Glauber dynamics of the Ising antiferromagnet in a field on the three-leg tube

Every site of the three-leg tube (each site has 2 leg bonds and 2 rung bonds) has a spin + or −. A configuration's weight has a factor 1/2 per leg bond with equal spins, 3/4 per rung bond with equal spins and 5 per +. At rate 1 each site is redrawn given the rest. Bound the generator's least nonzero decay rate Δ, for all large periodic systems whose length is a multiple of 6 cells.

All bounds and ranges are rounded outwards (lower limits down, upper ones up). The percentage width comes from the printed bounds.

Dobrushin's bound. A one-site difference between two coupled copies heals at rate 1. It spreads to a neighbour no faster than its influence, the total variation by which it changes that neighbour's law. So Δ ≥ 1 − Σ influence. Throughout, outside neighbours are treated as independent, even if shared or adjacent, which only adds cases. A site's law, as one neighbour (the partner) changes, with one row for each value of its odds:
other neighbours | odds +:− without the partner | P(+) if the partner is +, − | influence (decimals rounded up)
leg bond:
leg +, rung ++ | 45:32 | 45/109, 45/61 | 2160/6649
leg +, rung +− | 5:2 | 5/9, 5/6 | 5/18
leg +, rung −− | 40:9 | 20/29, 80/89 | 540/2581
leg −, rung ++ | 45:8 | 45/61, 45/49 | 540/2989
leg −, rung +− | 10:1 | 5/6, 20/21 | 5/42
leg −, rung −− | 160:9 | 80/89, 320/329 | 0.0738
rung bond:
leg ++, rung + | 15:16 | 45/109, 5/9 | 140/981
leg ++, rung − | 5:3 | 5/9, 20/29 | 35/261
leg +−, rung + | 15:4 | 45/61, 5/6 | 35/366
leg +−, rung − | 20:3 | 5/6, 80/89 | 35/534
leg −−, rung + | 15:1 | 45/49, 20/21 | 5/147
leg −−, rung − | 80:3 | 20/21, 320/329 | 20/987
With the largest influences rounded up, 1 − (2·0.3249 + 2·140/981) gives Δ ≥ 0.0647.

Pairs. Minus the generator is a sum H of projectors hₓ = 1 − (conditional average over site x), which commute unless adjacent, so H² ≥ H + Σ{h,h′} over bonds. Also {h,h′} ≥ −c(h + h′), with c the two sites' maximal correlation given the rest. The largest distinct values:
bond | their odds without each other | joint weights | c²
leg | 45:32, 45:32 | [[2025,2880], [2880,1024]] | 6220800²/(4905·3904·4905·3904) = 0.1055
rung | 15:16, 15:16 | [[225,320], [320,256]] | 44800²/(545·576·545·576) = 19600/962361
So the largest c on each bond equals the largest influence, and this gains nothing on Dobrushin.

The coefficient of h may depend on the other sites, which h leaves alone. An exact check shows {h,h′} + ah + a′h′ ≥ 0 with these a, listed by the site's odds without its partner, for partner +, −:
leg bond: 45:32 → 0.27, 0.42; 160:9 → 0.07, 0.32; 5:2 → 0.24, 0.44; 40:9 → 0.19, 0.38; 45:8 → 0.17, 0.34; 10:1 → 0.11, 0.34
rung bond: 15:16 → 0.11, 0.18; 20:3 → 0.06, 0.16; 80:3 → 0.02, 0.06; 5:3 → 0.11, 0.19; 15:4 → 0.09, 0.15; 15:1 → 0.04, 0.06
Over its bonds, a site's a add up, for example, to 2·0.27 + 2·0.11 = 0.76 amid leg ++, rung ++; 2·0.24 + 0.18 + 0.11 = 0.77 amid leg ++, rung +−; 0.42 + 0.17 + 2·0.09 = 0.77 amid leg +−, rung ++; 0.44 + 0.11 + 0.06 + 0.15 = 0.76 amid leg +−, rung +−; 2·0.19 + 2·0.19 = 0.76 amid leg ++, rung −−; 0.07 + 0.38 + 2·0.16 = 0.77 amid leg +−, rung −−; 2·0.34 + 2·0.04 = 0.76 amid leg −−, rung ++. The largest possible sum is 0.77, so Δ ≥ 0.23.

Clusters. A semidefinite program shares the products in H² among the bonds and the connected sets of k sites, so that each set's Σb{h,h′} + Σah is ≥ 0 for every boundary. Then Δ ≥ 1 − Σa, summed over the sets that contain a site.
k | shapes | boundary cases | Δ ≥ (each a constant) | Δ ≥ (each a depends on the neighbours) | unknowns in the latter | seconds
2 | 2 | 42 | 0.0648 | 0.255 | 24 | 0.04
3 | 3 | 259 | 0.281 | 0.365 | 100 | 0.5
4 | 7 | 1645 | 0.313 | 0.375 | 273 | 18
Without the positive products of non-neighbours, k = 4 gives 0.359.

Upper bound. Δ ≤ ⟨H²⟩/⟨H⟩ for any test function. Take Σεₓuₓ, with u = 1, −1 on +, − and ε having phases in multiples of π/3 whose differences have mean cosine −1 on leg bonds and −1/2 on rung bonds (averaging over the pattern's symmetric images gives every such bond that mean). With dₓ = hₓuₓ, the ratio is 1 + 2Σ_bonds Re(ε*ε′)⟨dd′⟩/Σ_sites |ε|²⟨d²⟩. Each average lies between its extremes over all boundary conditions of a surrounding patch:
patch | ⟨d²⟩ | ⟨dd′⟩ leg | ⟨dd′⟩ rung | Δ ≤
8 sites (0.01 s) | 0.591 to 0.908 | 0.137 to 0.246 | 0.055 to 0.115 | 0.638
10 sites (0.01 s) | 0.618 to 0.841 | 0.142 to 0.228 | 0.058 to 0.102 | 0.594
14 sites (0.02 s) | 0.673 to 0.782 | 0.151 to 0.188 | 0.065 to 0.082 | 0.531
20 sites (0.4 s) | 0.723 to 0.757 | 0.169 to 0.183 | 0.0738 to 0.0789 | 0.457
Per cell, the last is 1 + (−6·0.169 − 3·0.0738)/(3·0.757). So 0.375 ≤ Δ ≤ 0.457, a width of 18% of the upper bound.